Ground-state bootstrap of an anharmonic well in a magnetic field

A spinless particle of unit mass and charge moves in ℝ², with ħ = 1, in a uniform field B = 4 across the plane. H = ½(p − A)² + V, with A = ½B(−y, x) and
  V = −0.5(x² + y²) + 0.25(x² + y²)² + 0.25(x² + y²)³ − 2(x³ − 3xy²).
Bound the ground energy E₀ on both sides.

Bounds, including those on V and trial energies, are rounded outwards (lower ones down, upper ones up). Widths, growth factors and percentages come from the printed numbers, and keep two significant digits.

Expanded,
  H = 0.5p_x² + 0.5p_y² − 2xp_y + 2yp_x + 0.25x⁶ + 0.75x⁴y² + 0.75x²y⁴ + 0.25y⁶ + 0.25x⁴ + 0.5x²y² + 0.25y⁴ − 2x³ + 6xy² + 1.5x² + 1.5y².
Means are averaged over the symmetry y → −y with complex conjugation. The equations of motion are
  i[H, x] = p_x + 2y
  i[H, y] = p_y − 2x
  i[H, p_x] = 2p_y − 1.5x⁵ − 3x³y² − 1.5xy⁴ − x³ − xy² + 6x² − 6y² − 3x
  i[H, p_y] = −2p_x − 1.5x⁴y − 3x²y³ − 1.5y⁵ − x²y − y³ − 12xy − 3y
and stationarity gives
  O = y: ⟨p_y⟩ − 2⟨x⟩ = 0
  O = p_x: 2⟨p_y⟩ − 1.5⟨x⁵⟩ − 3⟨x³y²⟩ − 1.5⟨xy⁴⟩ − ⟨x³⟩ − ⟨xy²⟩ + 6⟨x²⟩ − 6⟨y²⟩ − 3⟨x⟩ = 0
  O = xy: ⟨xp_y⟩ + ⟨yp_x⟩ − 2⟨x²⟩ + 2⟨y²⟩ = 0
  O = xp_x: ⟨p_x²⟩ + 2⟨xp_y⟩ + 2⟨yp_x⟩ − 1.5⟨x⁶⟩ − 3⟨x⁴y²⟩ − 1.5⟨x²y⁴⟩ − ⟨x⁴⟩ − ⟨x²y²⟩ + 6⟨x³⟩ − 6⟨xy²⟩ − 3⟨x²⟩ = 0
  O = yp_y: ⟨p_y²⟩ − 2⟨xp_y⟩ − 2⟨yp_x⟩ − 1.5⟨x⁴y²⟩ − 3⟨x²y⁴⟩ − 1.5⟨y⁶⟩ − ⟨x²y²⟩ − ⟨y⁴⟩ − 12⟨xy²⟩ − 3⟨y²⟩ = 0
No operator lowers the ground energy, so ⟨O†[H, O]⟩ ≥ 0:
  O = x − iy: −⟨xp_y⟩ + ⟨yp_x⟩ + 2⟨x²⟩ + 2⟨y²⟩ + 1 ≥ 0
  O = p_x + ip_y: −2⟨p_x²⟩ − 2⟨p_y²⟩ + 1.5⟨x⁵p_y⟩ − 1.5⟨x⁴yp_x⟩ + 3⟨x³y²p_y⟩ − 3⟨x²y³p_x⟩ + 1.5⟨xy⁴p_y⟩ − 1.5⟨y⁵p_x⟩ + ⟨x³p_y⟩ − ⟨x²yp_x⟩ + ⟨xy²p_y⟩ − ⟨y³p_x⟩ − 6⟨x²p_y⟩ − 12⟨xyp_x⟩ + 6⟨y²p_y⟩ + 3⟨xp_y⟩ − 3⟨yp_x⟩ + 4.5⟨x⁴⟩ + 9⟨x²y²⟩ + 4.5⟨y⁴⟩ + 2⟨x²⟩ + 2⟨y²⟩ + 3 ≥ 0
  O = p_x − ip_y: 2⟨p_x²⟩ + 2⟨p_y²⟩ − 1.5⟨x⁵p_y⟩ + 1.5⟨x⁴yp_x⟩ − 3⟨x³y²p_y⟩ + 3⟨x²y³p_x⟩ − 1.5⟨xy⁴p_y⟩ + 1.5⟨y⁵p_x⟩ − ⟨x³p_y⟩ + ⟨x²yp_x⟩ − ⟨xy²p_y⟩ + ⟨y³p_x⟩ + 6⟨x²p_y⟩ + 12⟨xyp_x⟩ − 6⟨y²p_y⟩ − 3⟨xp_y⟩ + 3⟨yp_x⟩ + 4.5⟨x⁴⟩ + 9⟨x²y²⟩ + 4.5⟨y⁴⟩ + 2⟨x²⟩ + 2⟨y²⟩ + 3 ≥ 0
  O = p_x − ix: −⟨p_x²⟩ + 2⟨xp_y⟩ − 2⟨yp_x⟩ − 1.5⟨x⁶⟩ − 3⟨x⁴y²⟩ − 1.5⟨x²y⁴⟩ + 2.75⟨x⁴⟩ + 3.5⟨x²y²⟩ + 0.75⟨y⁴⟩ + 6⟨x³⟩ − 6⟨xy²⟩ − 1.5⟨x²⟩ + 0.5⟨y²⟩ − 6⟨x⟩ + 2 ≥ 0
  O = p_y − iy: −⟨p_y²⟩ + 2⟨xp_y⟩ − 2⟨yp_x⟩ − 1.5⟨x⁴y²⟩ − 3⟨x²y⁴⟩ − 1.5⟨y⁶⟩ + 0.75⟨x⁴⟩ + 3.5⟨x²y²⟩ + 2.75⟨y⁴⟩ − 12⟨xy²⟩ + 0.5⟨x²⟩ − 1.5⟨y²⟩ + 6⟨x⟩ + 2 ≥ 0
Products of x and p are Weyl-ordered.

The lowest Landau level and V ≥ −3.763, which a sum of squares proves, give E₀ ≥ −1.763.

By themselves, squares O†O with O above weight 3 add nothing, since their leading terms can't cancel. They count in the rows that impose both ⟨O†O⟩ ≥ 0 and ⟨O†[H, O]⟩ ≥ 0. The weights are 1 for x and y and 3 for each momentum. The table has the least and greatest ⟨H⟩ that the constraints allow, for all O up to a weight, from exactly checked semidefinite duals. The width between them is relative to E₀ − min V ≈ 4.95.

constraints | free moments | lower | upper | width | seconds
squares only | 27 | −0.53 | none | — | 0.02
both, weight 3 | 27 | −0.53 | 2.21 | 0.55 | 0.08
both, weight 4 | 48 | 0.94 | 1.76 | 0.17 | 0.3
both, weight 5 | 76 | 1.103 | 1.56 | 0.092 | 0.9
both, weight 6 | 106 | 1.1788 | 1.37 | 0.039 | 3
both, weight 7 | 148 | 1.182689 | 1.230 | 0.0096 | 14
both, weight 8 | 202 | 1.1827608 | 1.211 | 0.0057 | 48

A trial state with 46 oscillator states a mode gives E₀ ≤ 1.1827620. With constraints left out at weight 6, each bound's distance from the opposite end of the best interval, [1.1827608, 1.1827620], grows by the factor in brackets:

restriction | lower | upper
momenta appear in no product | 0.81 (×94) | 1.93 (×4.0)
no product of two momenta | 1.152 (×7.8) | 1.43 (×1.3)
no O above weight 3 mixes variables | 1.07 (×28) | 1.71 (×2.8)
⟨O†[H, O]⟩ ≥ 0 only to weight 5, stationarity kept | 1.1737 (×2.3) | 1.43 (×1.3)
⟨O†O⟩ only to weight 5 | 1.162 (×5.2) | 1.46 (×1.5)

With ⟨H⟩ at most the trial state's energy, the constraints bound other means, beside uncertified values.

mean of | certified at weight 6 | an optimum with squares only
L = xp_y − yp_x | [2.47, 2.65] | 3.51
x² + y² | [1.515, 1.576] | 2.06
x | [−0.38, 0.45] | 0 within 10⁻⁴
x² − y² | [−0.43, 0.52] | 0 within 10⁻⁴
(x² + y²)² | [3.05, 3.21] | 4.42

The trial states (x + iy)ᵐ exp(−(x² + y²)/4v) have energies
  m = 0: 0.25/v + 3v + 2v² + 12v³ ≤ 2.020 at v = 0.21
  m = 1: 0.5/v − 2 + 6v + 6v² + 48v³ ≤ 2.318 at v = 0.19
At B = 0, weight 6 and a trial state put the ground energy in [0.3388, 0.3399], so the diamagnetic shift is in [0.84286, 0.84397]. Keeping the zero-field state adds B²⟨x² + y²⟩/8 ≈ 2.36, which is 180% above the shift's upper bound. In other fields, at weight 6:

B | E₀ | ⟨xp_y − yp_x⟩
2 | [0.62, 0.78] | [0.58, 1.17]
6 | [1.76, 2.08] | [3.0, 4.6]
8 | [2.43, 2.79] | [4.8, 6.5]